12 bosons with Coulomb, linear and harmonic forces in 3D

In the 3D continuum (ħ = 1), 12 bosons have H = Σ pᵢ²/2 + Σ (−1/rᵢⱼ + rᵢⱼ + rᵢⱼ²), with 66 pairs. Bound the lowest energy E at zero total momentum.

Final and intermediate bounds are rounded outwards (lower ones down, upper ones up), with their coefficients rounded in the safe direction. Gaps come from the printed numbers.

1. Hall and Post's identity. At zero total momentum Σ pᵢ² = Σ (pᵢ − pⱼ)²/12, so H is 1/6 of a sum over pairs of h = −∇² − 6/r + 6r + 6r².

2. A Coulomb envelope. Positive powers of r are convex in 1/r, so they lie above their tangents, and −∇² − g/r ≥ −g²/(2ℓ + 2)² at angular momentum ℓ.
Touching at r = 0.3, h ≥ −∇² + 5.22 − 6.864/r ≥ 5.22 − 6.864²/4 ≥ −6.56.
So E ≥ 11(−6.56) ≥ −72.2.

3. Local energies. If φu > 0 and Q = r(h − ε)(φu)/φ ≥ 0, then h ≥ ε at that angular momentum, by Barta's inequality. The polynomial u is the series solution of Q = 0, cut off and rounded down.
ε = −5.22, φ = exp(−3.4r − 0.61r²): Q = −ru″ − (2 − 6.8r − 2.44r²)u′ + (0.8 − 2.68r − 2.296r² + 4.5116r³)u.
Then u = 1 + 0.4r gives Q ≥ 0.36r − 2.40r² + 3.59r³ + 1.80r⁴ ≥ r(r − 0.28)²(4.59 + 1.80r), term by term.
ε = −5.03, φ = exp(−4.3r − 0.61r²): Q = −ru″ − (2 − 8.6r − 2.44r²)u′ + (2.6 − 9.8r − 4.492r² + 4.5116r³)u.
Then u = 1 + 1.3r + 0.793r² gives Q ≥ 0.002r + 1.641r² − 5.230r³ + 2.302r⁴ + 3.577r⁵ ≥ r²(r − 0.52)²(6.02 + 3.577r), term by term.
The first polynomial gives E ≥ 11(−5.22) ≥ −57.5, and the last E ≥ 11(−5.03) ≥ −55.4.

4. A trial state. With all 12 in exp(−r²/2), the relative motion has the oscillator energy 33/2, half of it kinetic, and Σ⟨1/rᵢⱼ⟩ = 66·√(2/π) ≥ 52.660, Σ⟨rᵢⱼ⟩ = 66·2√(2/π) ≤ 105.33 and Σ⟨rᵢⱼ²⟩ = 66·3 = 198.

5. The upper bound. Stretching that state by t gives ⟨H⟩ ≤ 33/(4t²) − 52.66/t + 105.33t + 198t². At t = 0.25, E ≤ −39.9.

Result: −55.4 ≤ E ≤ −39.9. Relative to the trial state's kinetic energy, (33/4)/0.25² = 132, the gaps are 24.5% (Coulomb envelope), 13.3% (first polynomial) and 11.7% (last polynomial). The pair's numerical solution, which guided each ε, would give −54.3 (uncertified).

Second case. 12 bosons have H = Σ pᵢ²/2 + Σ (−2/rᵢⱼ + rᵢⱼ + rᵢⱼ²/4), with 66 pairs.

1. Hall and Post's identity. At zero total momentum Σ pᵢ² = Σ (pᵢ − pⱼ)²/12, so H is 1/6 of a sum over pairs of h = −∇² − 12/r + 6r + 3r²/2.

2. A Coulomb envelope.
Touching at r = 0.2, h ≥ −∇² + 2.58 − 12.264/r ≥ 2.58 − 12.264²/4 ≥ −35.03.
So E ≥ 11(−35.03) ≥ −385.4.

3. Local energies.
ε = −35.1, φ = exp(−6.3r − 0.3r²): Q = −ru″ − (2 − 12.6r − 1.2r²)u′ + (0.6 − 2.79r − 1.56r² + 1.14r³)u.
Then u = 1 + 0.3r gives Q ≥ 1.17r − 2.037r² + 0.672r³ + 0.342r⁴ ≥ r(r − 0.8989)²(1.2868 + 0.342r), term by term.
ε = −34.47, φ = exp(−6.3r − 0.3r²): Q = −ru″ − (2 − 12.6r − 1.2r²)u′ + (0.6 − 3.42r − 1.56r² + 1.14r³)u.
Then u = 1 + 0.3r + 0.09r² gives Q ≥ 0.096r² + 0.580r³ + 0.201r⁴ + 0.102r⁵ ≥ 0.
The first polynomial gives E ≥ 11(−35.1) = −386.1, and the last E ≥ 11(−34.47) ≥ −379.2.

4. A trial state. As in the last case.

5. The upper bound. Stretching that state by t gives ⟨H⟩ ≤ 33/(4t²) − 105.32/t + 105.33t + 99t²/2. At t = 0.153, E ≤ −318.6.

Result: −379.2 ≤ E ≤ −318.6. Relative to the trial state's kinetic energy, (33/4)/0.153² ≈ 352, the gaps are 19.0% (Coulomb envelope), 19.2% (first polynomial) and 17.2% (last polynomial). The pair's numerical solution would give −378.4 (uncertified).

Third case. 12 bosons have H = Σ pᵢ²/2 + Σ (1/rᵢⱼ + 2rᵢⱼ + rᵢⱼ²/2), with 66 pairs.

1. Hall and Post's identity. At zero total momentum Σ pᵢ² = Σ (pᵢ − pⱼ)²/12, so H is 1/6 of a sum over pairs of h = −∇² + 6/r + 12r + 3r².

2. A Coulomb envelope.
Touching at r = 0.73, h ≥ −∇² + 22.3161 − 2.728902/r ≥ 22.3161 − 2.728902²/4 ≥ 20.454.
So E ≥ 11·20.454 ≥ 224.99.

3. Local energies.
ε = 22.6, φ = exp(−r − 0.69r²): Q = −ru″ − (2 − 2r − 2.76r²)u′ + (8 − 19.46r + 9.24r² + 1.0956r³)u.
Then u = 1 + 4r gives Q ≥ 20.5r − 57.6r² + 38.0r³ + 4.38r⁴ ≥ r(r − 0.68)²(43.9 + 4.38r), term by term.
ε = 23.4, φ = exp(−2r − 0.69r²): Q = −ru″ − (2 − 4r − 2.76r²)u′ + (10 − 23.26r + 6.48r² + 1.0956r³)u.
Then u = 1 + 5r + 7.79r² gives Q ≥ 44.2r² − 104.7r³ + 55.95r⁴ + 8.534r⁵ ≥ r²(r − 0.793)²(69.48 + 8.534r), term by term.
ε = 23.6, φ = exp(−2.6r − 0.69r²): Q = −ru″ − (2 − 5.2r − 2.76r²)u′ + (11.2 − 26.22r + 4.824r² + 1.0956r³)u.
Then u = 1 + 5.6r + 10.9r² + 9.07r³ gives Q ≥ 0.22r + 0.048r² + 45.55r³ − 104.0r⁴ + 55.69r⁵ + 9.937r⁶ ≥ r³(r − 0.78)²(71.1 + 9.937r), term by term.
ε = 23.87, φ = exp(−3.2r − 0.69r²): Q = −ru″ − (2 − 6.4r − 2.76r²)u′ + (12.4 − 29.97r + 3.168r² + 1.0956r³)u.
Then u = 1 + 6.2r + 14.43r² + 16.50r³ + 9.466r⁴ gives Q ≥ 0.01r + 0.102r² + 0.0037r³ + 54.329r⁴ − 111.11r⁵ + 48.065r⁶ + 10.370r⁷ ≥ r⁴(r − 0.90)²(66.7 + 10.370r), term by term.
The first polynomial gives E ≥ 11·22.6 = 248.6, and the last E ≥ 11·23.87 = 262.57.

4. A trial state. With all 12 in exp(−r²/2), the relative motion has the oscillator energy 33/2, half of it kinetic, and Σ⟨1/rᵢⱼ⟩ = 66·√(2/π) ≤ 52.661, Σ⟨rᵢⱼ⟩ = 66·2√(2/π) ≤ 105.33 and Σ⟨rᵢⱼ²⟩ = 66·3 = 198.

5. The upper bound. Stretching that state by t gives ⟨H⟩ ≤ 33/(4t²) + 52.661/t + 210.66t + 99t². At t = 0.52, E ≤ 268.10.

Result: 262.57 ≤ E ≤ 268.10. Relative to the trial state's kinetic energy, (33/4)/0.52² ≈ 30.5, the gaps are 141% (Coulomb envelope), 63.9% (first polynomial) and 18.1% (last polynomial). The pair's numerical solution would give 264.04 (uncertified).